The one-dimensional soft-Coulomb model of [He–H–H–He–H]³⁺

Four electrons on a continuous line repel by w(r) = 1/√(r² + 1), in atomic units. Fixed nuclei of charges 2, 1, 1, 2 and 1 at x = −8, −4, 0, 4 and 8 attract each with v(x) = −2/√((x + 8)² + 1) − 1/√((x + 4)² + 1) − 1/√(x² + 1) − 2/√((x − 4)² + 1) − 1/√((x − 8)² + 1). E is the lowest triplet. Nuclear repulsion is not included.

Bounds, including those on v, orbital energies and Onsager's cost, are rounded outwards (lower ones down, upper ones up). Gaps and the percentage recovered come from the printed numbers.

Cutting the line at ±15 with Neumann conditions can only lower E, and v ≥ −0.589 outside. With one, two, three or four electrons out there, their repulsion dropped and the rest bounded as below, the energy is at least −5.829 − 0.589 = −6.418, −4.303 − 2 × 0.589 = −5.481, −2.285 − 3 × 0.589 = −4.052 or −4 × 0.589 = −2.356. So a lower bound for |x| < 15 holds on the whole line, up to −6.418.

At the nuclei, v(−8) = −2 − 1/√17 − 1/√65 − 2/√145 − 1/√257 = −2.595, v(−4) = −2/√17 − 1 − 1/√17 − 2/√65 − 1/√145 = −2.059, v(0) = −2/√65 − 1/√17 − 1 − 2/√17 − 1/√65 = −2.100, v(4) = −2/√145 − 1/√65 − 1/√17 − 2 − 1/√17 = −2.775 and v(8) = −2/√257 − 1/√145 − 1/√65 − 2/√17 − 1 = −1.817. Inside the cuts, orbitals 1 to 6 have energies of at least −2.285, −2.105, −1.845, −1.754, −1.627, −1.468. Dropping w gives E ≥ −2 × 2.285 − 2.105 − 1.845 = −8.520.

Onsager: w is positive definite, so the four electrons with countercharges 1, 0.5, 0.5, 1.2 and 0.3 at −8, −4, 0, 4 and 8 have energy ≥ 0, self-terms included. In place of their repulsion, v becomes −1/√((x + 8)² + 1) − 0.5/√((x + 4)² + 1) − 0.5/√(x² + 1) − 0.8/√((x − 4)² + 1) − 0.7/√((x − 8)² + 1), at a cost of ½(4 + 1² + 0.5² + 0.5² + 1.2² + 0.3²)w(0) + 1.71w(4) + 1.25w(8) + 1.35w(12) + 0.3w(16) ≤ 4.216. The new levels inside the cuts give E ≥ −2 × 0.995 − 0.990 − 0.865 − 4.216 = −8.061, recovering 32% of w's effect (about 1.45).

A preliminary trial state gives E ≤ −7.05. Bazley's inequality w ≥ P[P(w + c)⁻¹P]⁻¹P − c holds for any projection P and shift c > 0. If P keeps the orbital products with energy under the cutoff −7.05 + 6c, all others stay at or above −7.05, and a finite matrix gives the bound. Projected singly, the pairs in the orbitals (1,1,2,3), even or odd under exchange, would trade means for harmonic means:
pair | number | ⟨w⟩ | 1/⟨1/(w + 0.1)⟩ − 0.1
(1,1) even | 1 | 0.739 | 0.674
(1,2) odd | 1.5 | 0.087 − 9×10⁻⁷ ≈ 0.087 | 0.086
(1,2) even | 0.5 | 0.087 + 9×10⁻⁷ ≈ 0.087 | 0.086
(1,3) odd | 1.5 | 0.292 − 0.024 ≈ 0.268 | 0.231
(1,3) even | 0.5 | 0.292 + 0.024 ≈ 0.316 | 0.247
(2,3) odd | 1 | 0.156 − 0.005 ≈ 0.151 | 0.137
First order is about −8.520 + 0.739 + 1.5 × 0.087 + 0.5 × 0.087 + 1.5 × 0.268 + 0.5 × 0.316 + 0.151 ≈ −6.896. The cutoff −6.45 keeps 516 triplets and gives −7.075. The best trial state's main configurations in the first eight orbitals have these uncertified weights.
orbitals | energy | in that matrix's lowest state | in the best trial state
(1,1,2,3) | −2 × 2.285 − 2.105 − 1.845 = −8.520 | 0.5185 | 0.5122
(1,1,2,4) | −2 × 2.285 − 2.105 − 1.754 = −8.429 | 0.3821 | 0.3747
(1,2,3,5) | −2.285 − 2.105 − 1.845 − 1.627 = −7.862 | 0.0344 | 0.0381
(1,2,4,5) | −2.285 − 2.105 − 1.754 − 1.627 = −7.771 | 0.0136 | 0.0153
(1,2,3,6) | −2.285 − 2.105 − 1.845 − 1.468 = −7.703 | 0.0074 | 0.0089
(1,1,2,6) | −2 × 2.285 − 2.105 − 1.468 = −8.143 | 0.0084 | 0.0086
(1,2,4,6) | −2.285 − 2.105 − 1.754 − 1.468 = −7.612 | 0.0055 | 0.0065
all others | – | 0.0301 | 0.0357

Rayleigh–Ritz with walls at ±15 gives upper bounds, and gaps are relative to w's effect, 1.45.
c | cutoff | Neumann states | lower | upper | gap | time
0.1 | −6.45 | 516 | −7.0747 | −7.0652 | 0.66% | 0.22 s
0.2 | −5.85 | 1245 | −7.0711 | −7.0664 | 0.32% | 0.87 s
With fewer states, Neumann cuts at ±10 give −7.110 inside but only −7.207 outside, and walls there give −7.034. Neumann cuts at ±12 give −7.079 inside and −6.694 outside, and walls there give −7.063. Altogether −7.0711 ≤ E ≤ −7.0664.

Moving the five nuclei gives:
spacings | nuclear repulsion | that plus E
3, 3, 3, 3 | 7w(3) + 5w(6) + 5w(9) + 2w(12) = 3.7538 | [−4.2014, −4.1959]
3.5, 3.5, 3.5, 3.5 | 7w(3.5) + 5w(7) + 5w(10.5) + 2w(14) = 3.2467 | [−4.2140, −4.2079]
4, 4, 4, 4 | 7w(4) + 5w(8) + 5w(12) + 2w(16) = 2.85791 | [−4.2132, −4.2084]
4.5, 4.5, 4.5, 4.5 | 7w(4.5) + 5w(9) + 5w(13.5) + 2w(18) = 2.5510 | [−4.217, −4.205]
5.5, 5.5, 5.5, 5.5 | 7w(5.5) + 5w(11) + 5w(16.5) + 2w(22) = 2.0982 | [−4.223, −4.209]